Is there a gap in a chain of 3 species with biased exchange?

Each site of an infinite chain has the states |0⟩, |1⟩, |2⟩, and H = Σhᵢ, where hᵢ acts on 2 consecutive sites as P₁ + 2P₂ + P₃ + (1/2)P₄, with orthogonal projectors on
P₁: 2|01⟩ − 3|10⟩
P₂: |02⟩ − 4|20⟩
P₃: 3|12⟩ − |21⟩
P₄: |22⟩
Bound Δ, the infimum of the positive spectrum over all finite defects and domain walls between zero-energy states.

All bounds are rounded outwards (lower ones down, upper ones up). The factor after “at least” comes from the printed bounds, and is rounded down.

The moves conserve the counts N(1) and N(2). Up to period 3, the repeating patterns on which no term acts are 0 and 1.

Upper bounds. H maps a finite defect in such patterns only to other shapes and positions of it, and any positive level among these is at least Δ (z is the Bloch phase per step, tried at ±1). A search of hundreds of defects for low levels gave these examples:
- …000 2 000… only hops, in steps of 1. On it 17H = 34 − 8z − 8z⁻¹. At z = 1 this is 18/17.
- …111 2 111… only hops, in steps of 1. On it 10H = 10 − 3z − 3z⁻¹. At z = 1 this is 2/5.
- …000 1 000… only hops, in steps of 1. On it 13H = 13 − 6z − 6z⁻¹. At z = 1 this is 1/13.

On 3 sites, h₁+h₂ splits the strings on which it acts into connected classes:
001 010 100 (and 1 more with this spectrum): [[4,−6,0], [−6,13,−6], [0,−6,9]]/13, eigenvalues 0, 7/13, 19/13
002 020 200: [[2,−8,0], [−8,34,−8], [0,−8,32]]/17, eigenvalues 0, 26/17, 42/17
012 021 102 120 201 210: [[2669,−663,−1020,0,0,0], [−663,481,0,0,−1040,0], [−1020,0,1790,−1040,0,0], [0,0,−1040,6149,0,−663], [0,−1040,0,0,4840,−1020], [0,0,0,−663,−1020,1751]]/2210, eigenvalues 0, 0.487, 0.641, 1.52, 2.41, …
022 202 220: [[21,−16,0], [−16,68,−16], [0,−16,81]]/34, characteristic polynomial 1156x³ − 5780x² + 8125x − 2634, eigenvalues 0.462, 1.80, 2.73
112 121 211: [[9,−3,0], [−3,10,−3], [0,−3,1]]/10, eigenvalues 0, 7/10, 13/10
122 212 221: [[14,−3,0], [−3,10,−3], [0,−3,6]]/10, characteristic polynomial (x − 1)(50x² − 100x + 33), eigenvalues (10 − √34)/10, 1, (10 + √34)/10
222: 1

Lower bounds. Let εₘ be the least nonzero level of m consecutive terms with open ends. Terms more than 1 apart commute, so their products are ≥ 0, and ‖h‖ ≤ 2. Squaring the block and adding its translates, as Knabe did, then gives Δ ≥ (mεₘ − 2)/(m − 1), which no length below makes positive. A semidefinite program also finds a γ for which H² − γH splits into positive m-term pieces and positive distant products, so Δ ≥ γ.
m | largest matrix | εₘ ≥ | in the class of | unknowns in the program | γ | seconds
2 | 6 | 0.4169 | 122 | 4 | 0.0769230 | 0.02
3 | 12 | 0.3073 | 0012 | – | not run | <0.01
4 | 30 | 0.2257 | 00012 | – | not run | 0.01
5 | 90 | 0.1816 | 000012 | – | not run | 0.03
6 | 210 | 0.1549 | 0000012 | – | not run | 0.1

A short certificate, checked exactly, is M = {h₁,h₂} + ΣᵢΣ_P aᵢ(P) g(P) Pᵢ ≥ 0, where h = Σg(P) P:
projector | g | a₁, a₂ | g − Σa
P₁ | 1 | 6/13, 6/13 | 1/13
P₂ | 2 | 3/2, 11/26 | 1/13
P₃ | 1 | 1/4, 35/52 | 1/13
P₄ | 1/2 | 1/3, 7/78 | 1/13
The anticommutators have total weight 1 at distance 1, as in H², and farther terms commute and have products ≥ 0. So the translates of M add up to at most H² − (1/13)H, and Δ ≥ 1/13. On each class of connected states on which a term acts, M is
001 010 100 (and 1 more with this spectrum): [[24,−60,36], [−60,150,−90], [36,−90,54]]/169, eigenvalues 0 (×2), 228/169
002 020 200: [[187,−956,832], [−956,5319,−5980], [832,−5980,10608]]/3757, eigenvalues 0, 0.402, 3.89
012 021 102 120 201 210: eigenvalues 0, 0.00838, 0.0229, 1.64, 4.34, …
022 202 220: eigenvalues 0.0235, 1.86, 4.62
112 121 211: [[1575,−1227,234], [−1227,1228,−273], [234,−273,65]]/2600, eigenvalues 0, 0.0689, 1.03
122 212 221: [[9125,−3861,702], [−3861,6324,−2979], [702,−2979,2605]]/7800, eigenvalues 0.0910, 0.635, 1.59
222: 37/52

The certificate meets the last defect's level, so Δ = 1/13 exactly. The level ε₆ exceeds Δ by a factor of at least 2.0.